Anharmonic zero-point energy of singlet ClCBr

In dimensionless normal coordinates q ∈ ℝ³, without rotational and Coriolis terms, model singlet ClCBr by H = Σωᵢ(pᵢ² + qᵢ²)/2 + V₃ + V₄ + 0.008Σqᵢ⁶, with pᵢ = −i∂ᵢ. In cm⁻¹, ω₁ = 737 (C–Cl stretch), ω₂ = 602 (C–Br stretch) and ω₃ = 259 (bend), and

V₃ = −51q₁³ − 15q₁²q₃ + 40q₁q₂² − 28q₂³ − 24q₂²q₃ − 6q₂q₃² − 5.4q₃³,
V₄ = 4.9q₁⁴ − 3.6q₁²q₂² − 1.4q₁²q₃² − 3.9q₁q₂³ + 2.4q₂⁴ + 3.3q₂³q₃ + q₂²q₃² + 0.21q₃⁴.

These are the leading terms, rounded, of a fit to B3LYP/def2-TZVPP gradients, and the sextic wall is added by hand. Bound the lowest eigenvalue E. All claims are about this model, not about experiment.

Bounds, including any figure marked "at least", are rounded outwards (lower ones down, upper ones up), and the threshold for t is rounded up. Widths and percentages come from the printed numbers.

The wall is needed. Without it, the potential along q = t(1, 1, 0) is 669.5t² − 39t³ − 0.2t⁴, negative beyond t = 15.9, so a wave packet moved out there has arbitrarily low energy.

The harmonic ground state has energy 799, plus ¾(4.9 + 2.4 + 0.21) + ¼(−3.6 − 1.4 + 1) = 4.6325 from V₄ and 0.045 from the wall. So E ≤ 803.6775. At second order, V₃'s mean slopes lower this by 56.5²/1474 + 45²/1204 + 27.6²/518 = 5.318, and its three-quantum states by 1.581 (0.882 from q₁³). The result, 796.779, is no bound.

For polynomials Wᵢ(q), ‖(∂ᵢ + Wᵢ)ψ‖² ≥ 0 says that pᵢ² ≥ ∂ᵢWᵢ − Wᵢ². So E ≥ L if the potential plus Σωᵢ(∂ᵢWᵢ − Wᵢ²)/2 − L is a sum of squares. A semidefinite program finds W and a Gram matrix of size 20, which are then made exact and checked. The slack is the distance from L to the best upper bound, 796.929, relative to the 6.75 by which the harmonic state lies above that.

terms in Wᵢ | coefficients | L | slack | time
linear | 12 | 562.9 | 3470% | 100 ms
linear, and qᵢ², qᵢ³ | 18 | 737.3 | 883% | 100 ms
any quadratic (without qᵢ³) | 30 | 725.4 | 1060% | 100 ms
cubic in qᵢ and one other mode | 48 | 795.8 | 17% | 100 ms
any cubic | 60 | 795.99 | 14% | 200 ms

Ritz's method gives E ≤ 798.42 with up to 2 quanta (10 states), 796.936 with up to 4 quanta (35 states), 796.930 with up to 6 quanta (84 states) and 796.929 with up to 14 quanta (680 states).

The last certificate's largest terms are

W₁ ≈ 0.999q₁ − 0.068q₁² − 0.054 + 0.024q₂² − 0.008q₁q₃
W₂ ≈ 1.002q₂ − 0.049 − 0.046q₂² + 0.037q₁q₂ − 0.037q₂q₃
W₃ ≈ 0.998q₃ − 0.076 − 0.036q₁² − 0.021q₃² − 0.01q₁q₂

To first order, −51q₁³ calls for 3·(−51)/2211 = −0.069 as the coefficient of q₁² in W₁; the optimum has −0.068. The dual program is a relaxation: it minimizes the energy over moments of q that obey just these inequalities. The next table gives the fall in L when one Wᵢ alone is kept linear, and uncertified moments for linear W / cubic W / the best Ritz state.

mode | loss | ⟨q⟩ | ⟨q²⟩ | ⟨q⁴⟩
1 (737) | 72 | 0.014 / 0.077 / 0.076 | 0.673 / 0.513 / 0.511 | 32.49 / 0.48 / 0.80
2 (602) | 44 | 0.015 / 0.074 / 0.074 | 0.712 / 0.510 / 0.508 | 62.96 / 0.58 / 0.78
3 (259) | 8.6 | 0.098 / 0.108 / 0.107 | 0.921 / 0.517 / 0.516 | 53.71 / 0.79 / 0.80

Of the first row's slack, the second row (one-mode terms) removes 75%, and the fourth (those and pairs of modes) 99.52%. For this model of singlet ClCBr, 795.99 ≤ E ≤ 796.929, a width of 0.12% of E. The harmonic value 799 is too high by at least 2.0, and the second-order one is not excluded. With the wall raised from 0.008, the same methods give [796.51, 797.03] (width 0.52) at 0.024 and [796.96, 797.38] (width 0.42) at 0.08.

Gaps and ratios use the printed bounds unless stated. Intermediate decimals and uncertified values are each rounded from full precision, but the second-order result uses the printed terms. The final lower bound is the row 'any cubic', and needs its whole certificate, not just the terms printed.